Consistent marginals for the spin-3/2 Heisenberg J₁–J₂ chain with three-site exchange

Each site n ∈ ℤ has a spin Sₙ of length 3/2 (ħ = 1), and

H = Σₙ [Sₙ·Sₙ₊₁ + 1.5 Sₙ·Sₙ₊₂ + 0.25 {Sₙ·Sₙ₊₁, Sₙ₊₁·Sₙ₊₂}],

where braces are an anticommutator. Bound the ground-state energy per site, e, by requiring a cluster's density matrix to look translation invariant.

Gaps and percentages come from the printed, rounded numbers, unless stated otherwise.

On S₁…S₄, sharing each term equally among its copies gives

K = (1/3) (S₁·S₂ + S₂·S₃ + S₃·S₄) + (3/4) (S₁·S₃ + S₂·S₄) + (1/8) ({S₁·S₂, S₂·S₃} + {S₂·S₃, S₃·S₄}),

whose translates add up to H. The lowest sectors of K begin at −9.1611 for total spin 0 (4 multiplets), −8.331 for 1 (9) and −6.685 for 2 (11). So e ≥ −9.162 (bounds are verified and rounded outwards). Averaged over translations, the true state has the same reduced density matrix (marginal) on S₁S₂S₃ and S₂S₃S₄, and minimizing ⟨K⟩ under that condition raises the bound to −8.490. To see what matters, each row below requires one more operator to have the same mean on all its copies in the cluster. Each was picked for its gain and simplicity, from up to 13 tried at that step.

operator | copies' means in the previous optimal density matrix | e ≥ | part of the full gain so far
Sₙ·Sₙ₊₁ | −2.80, 2.20, −2.80 | −8.490 | 100%

The multipliers of these conditions add terms that cancel between translates. Rounded, they give the certificate

K′ = 0.25 S₁·S₂ + 0.5 S₂·S₃ + 0.25 S₃·S₄ + 0.75 S₁·S₃ + 0.75 S₂·S₄ + 0.125 {S₁·S₂, S₂·S₃} + 0.125 {S₂·S₃, S₃·S₄}.

For total spin 0, with S₁ + S₂ of length 0, 1, 2 or 3, the matrix is [[−15/8, −105√3/32, 0, 0], [−105√3/32, −27/16, −3√15/4, 0], [0, −3√15/4, −45/16, −3√35/32], [0, 0, −3√35/32, −33/4]]. The lowest sectors of K′ begin at −8.490 for total spin 0, −7.799 for 1 and −6.646 for 2. So e ≥ −8.490.

On S₁…S₅, equal shares give −7.678, and equal marginals on S₁…S₄ and S₂…S₅ give −7.488.

operator | copies' means in the previous optimal density matrix | e ≥ | part of the full gain so far | lost if only this row is dropped (from unrounded values)
Sₙ·Sₙ₊₂ | −2.79, −3.20, −2.79 | −7.558 | 63% | 53%
Sₙ·Sₙ₊₁ | −0.39, −0.23, −0.23, −0.39 | −7.498 | 95% | 4%
(Sₙ·Sₙ₊₁)² | 7.22, 7.05, 7.05, 7.22 | −7.492 | 98% | 3%
{Sₙ·Sₙ₊₁, Sₙ₊₁·Sₙ₊₃} (anticommutator) | 1.27, 1.02 | −7.490 | 99% | 1%

Rounded, the multipliers of these conditions give

K″ = 0.06 S₁·S₂ + 0.395 S₂·S₃ + 0.556 S₃·S₄ − 0.011 S₄·S₅ + 0.747 S₁·S₃ + 0.01 S₂·S₄ + 0.743 S₃·S₅ + 0.083 {S₁·S₂, S₂·S₃} + 0.084 {S₂·S₃, S₃·S₄} + 0.083 {S₃·S₄, S₄·S₅} + 0.036 (S₁·S₂)² − 0.047 (S₂·S₃)² − 0.002 (S₃·S₄)² + 0.013 (S₄·S₅)² + 0.017 {S₁·S₂, S₂·S₄} − 0.017 {S₂·S₃, S₃·S₅}.

The lowest sectors of K″ begin at −7.494 for total spin 3/2, −7.198 for 5/2, −7.184 for 7/2 and −7.474 for 9/2. So e ≥ −7.494. The last row's −7.490 uses the multipliers before rounding, and the full −7.488 uses all the conditions, in separate certificates.

Matrix-product states of bond dimension χ give e ≤ −6.550 (χ = 2), −6.948 (χ = 4), −7.023 (χ = 8), −7.048 (χ = 16) and −7.055 (χ = 32). The best product state found has −5.906, so the correlation energy is about 1.149. The table's three lower bounds impose no condition, equal means for the terms of H, and equal marginals. The gap from the third to −7.055 is given relative to the correlation energy.

cluster | states | no condition | terms of H | marginals | gap | time
S₁S₂S₃ | 64 | −8.490 | −8.490 | −8.490 | 125% | 0.1 s
S₁…S₄ | 256 | −9.162 | −8.490 | −8.490 | 125% | 0.2 s
S₁…S₅ | 1024 | −7.678 | −7.494 | −7.488 | 38% | 0.4 s
S₁…S₆ | 4096 | −8.126 | −7.411 | −7.322 | 23% | 5 s

Hence −7.322 ≤ e ≤ −7.055. The lower bound comes from the marginals on S₁…S₆, by a separate certificate that is not printed. On S₁…S₆, operators outside H close 25% of the gap left at −7.411.

uncertified mean | optimum on 4 spins | on 6 | trial state
Sₙ·Sₙ₊₁ | −0.132 | −0.328 | −0.324
Sₙ·Sₙ₊₂ | −3.486 | −2.641 | −2.513
{Sₙ·Sₙ₊₁, Sₙ₊₁·Sₙ₊₂} | −12.517 | −12.130 | −11.847

The optimum has entropy under 0.01 bits on S₁…S₄ but 2.00 on S₁S₂S₃, a drop that no translation-invariant state can have. On S₁…S₆ the drop is 0.42 bits.

With coefficient g on O = {Sₙ·Sₙ₊₁, Sₙ₊₁·Sₙ₊₂}, equal marginals within S₁…S₅ and freshly optimized trial states with χ ≤ 16 give:

g | e ≥ | e ≤ | product state | gap | ⟨O⟩ at the optimum | in the trial state
0.125 | −5.923 | −5.588 | −4.641 | 35% | −12.413 | −11.397
0.25 | −7.488 | −7.048 | −5.906 | 39% | −12.598 | −11.848
0.375 | −9.068 | −8.538 | −7.172 | 39% | −12.666 | −11.972
0.5 | −10.653 | −10.038 | −8.438 | 38% | −12.699 | −12.022
0.75 | −13.832 | −13.049 | −10.969 | 38% | −12.727 | −12.063